Three-spin clusters in a Heisenberg magnet on the infinite honeycomb lattice

Site i has spin sᵢ and spin vector Sᵢ (ħ = 1), for which its name also stands. Letters name the sites of a cell, subscripts give the cell's coordinates, and H is the sum of h over all translations. Enclose the ground-state energy per cell, e₀, for
  (a) h = 5a₀₀·b₀₀ + 2a₁₀·b₀₀ + 2a₀₁·b₀₀, with all spins 1/2
  (b) h = 4a₀₀·b₀₀ + a₁₀·b₀₀ + a₀₁·b₀₀, with all spins 1/2
  (c) h = 5a₀₀·b₀₀ + a₁₀·b₀₀ + a₀₁·b₀₀, with all spins 1/2
  (d) h = 3a₀₀·b₀₀ − a₁₀·b₀₀ − a₀₁·b₀₀, with all spins 1/2

Bounds are rounded outwards (lower ones down, upper ones up). Percentages come from the rounded numbers as printed.

(a) Giving each term its own lowest eigenvalue, e₀ ≥ −27/4. On the doublets of three spins ½, the swaps 2Sᵢ·Sⱼ + ½ act as reflections in mirrors 60° apart. So a cluster with couplings u, v, w has the levels −(u + v + w)/4 ± R/2, with R² = u² + v² + w² − uv − uw − vw, and a quartet at (u + v + w)/4. Translates of a term count as the same term. Split h into these parts:
  (8/3)a₀₀·b₀₀ + 2b₀₀·a₁₀ has R² = 64/9 + 4 − 16/3 = 52/9, minimum −7/6 − √13/3
  (7/3)a₀₀·b₀₀ + 2b₀₀·a₀₁ has R² = 49/9 + 4 − 14/3 = 43/9, minimum −13/12 − √43/6
The shared terms add up: 8/3 + 7/3 = 5 for a₀₀·b₀₀. So e₀ ≥ −9/4 − √13/3 − √43/6 ≥ −4.5448.

For an upper bound, take the state, repeated in every cell, with
  the singlet a₀₀·b₀₀ = −3/4
A bond between separate factors of the state gives ⟨Sᵢᶻ⟩⟨Sⱼᶻ⟩. This gives ⟨h⟩ = 5·(−3/4) = −15/4 = −3.75.

Hence −4.5448 ≤ e₀ ≤ −3.75, a gap of 21% of the trial energy's depth below the spectrum's mean (at 0).

(b) Term by term, e₀ ≥ −9/2. Split h into these parts:
  2a₀₀·b₀₀ + b₀₀·a₁₀ has R² = 4 + 1 − 2 = 3, minimum −3/4 − √3/2
  2a₀₀·b₀₀ + b₀₀·a₀₁ has R² = 3, minimum −3/4 − √3/2
Here 2 + 2 = 4 for a₀₀·b₀₀. So e₀ ≥ −3/2 − √3 ≥ −3.2321.

For an upper bound, take the state, repeated in every cell, with
  the singlet a₀₀·b₀₀ = −3/4
This gives ⟨h⟩ = 4·(−3/4) = −3.

Hence −3.2321 ≤ e₀ ≤ −3, a gap of 7.7% of the trial energy's depth below the spectrum's mean (at 0).

(c) Term by term, e₀ ≥ −21/4. Split h into these parts:
  2a₀₀·b₀₀ + b₀₀·a₁₀ has R² = 3, minimum −3/4 − √3/2
  3a₀₀·b₀₀ + b₀₀·a₀₁ has R² = 9 + 1 − 3 = 7, minimum −1 − √7/2
Here 2 + 3 = 5 for a₀₀·b₀₀. So e₀ ≥ −7/4 − √3/2 − √7/2 ≥ −3.9390.

For an upper bound, take the state, repeated in every cell, with
  the singlet a₀₀·b₀₀ = −3/4
This gives ⟨h⟩ = 5·(−3/4) = −15/4 = −3.75.

Hence −3.9390 ≤ e₀ ≤ −3.75, a gap of 5.0% of the trial energy's depth below the spectrum's mean (at 0).

(d) Term by term, e₀ ≥ −11/4. Split h into these parts:
  (3/2)a₀₀·b₀₀ − b₀₀·a₁₀ has R² = 9/4 + 1 + 3/2 = 19/4, minimum −1/8 − √19/4
  (3/2)a₀₀·b₀₀ − b₀₀·a₀₁ has R² = 19/4, minimum −1/8 − √19/4
Here 3/2 + 3/2 = 3 for a₀₀·b₀₀. So e₀ ≥ −1/4 − √19/2 ≥ −2.4295.

For an upper bound, take the state, repeated in every cell, with
  the singlet a₀₀·b₀₀ = −3/4
This gives ⟨h⟩ = 3·(−3/4) = −9/4 = −2.25.

Hence −2.4295 ≤ e₀ ≤ −2.25, a gap of 8.0% of the trial energy's depth below the spectrum's mean (at 0).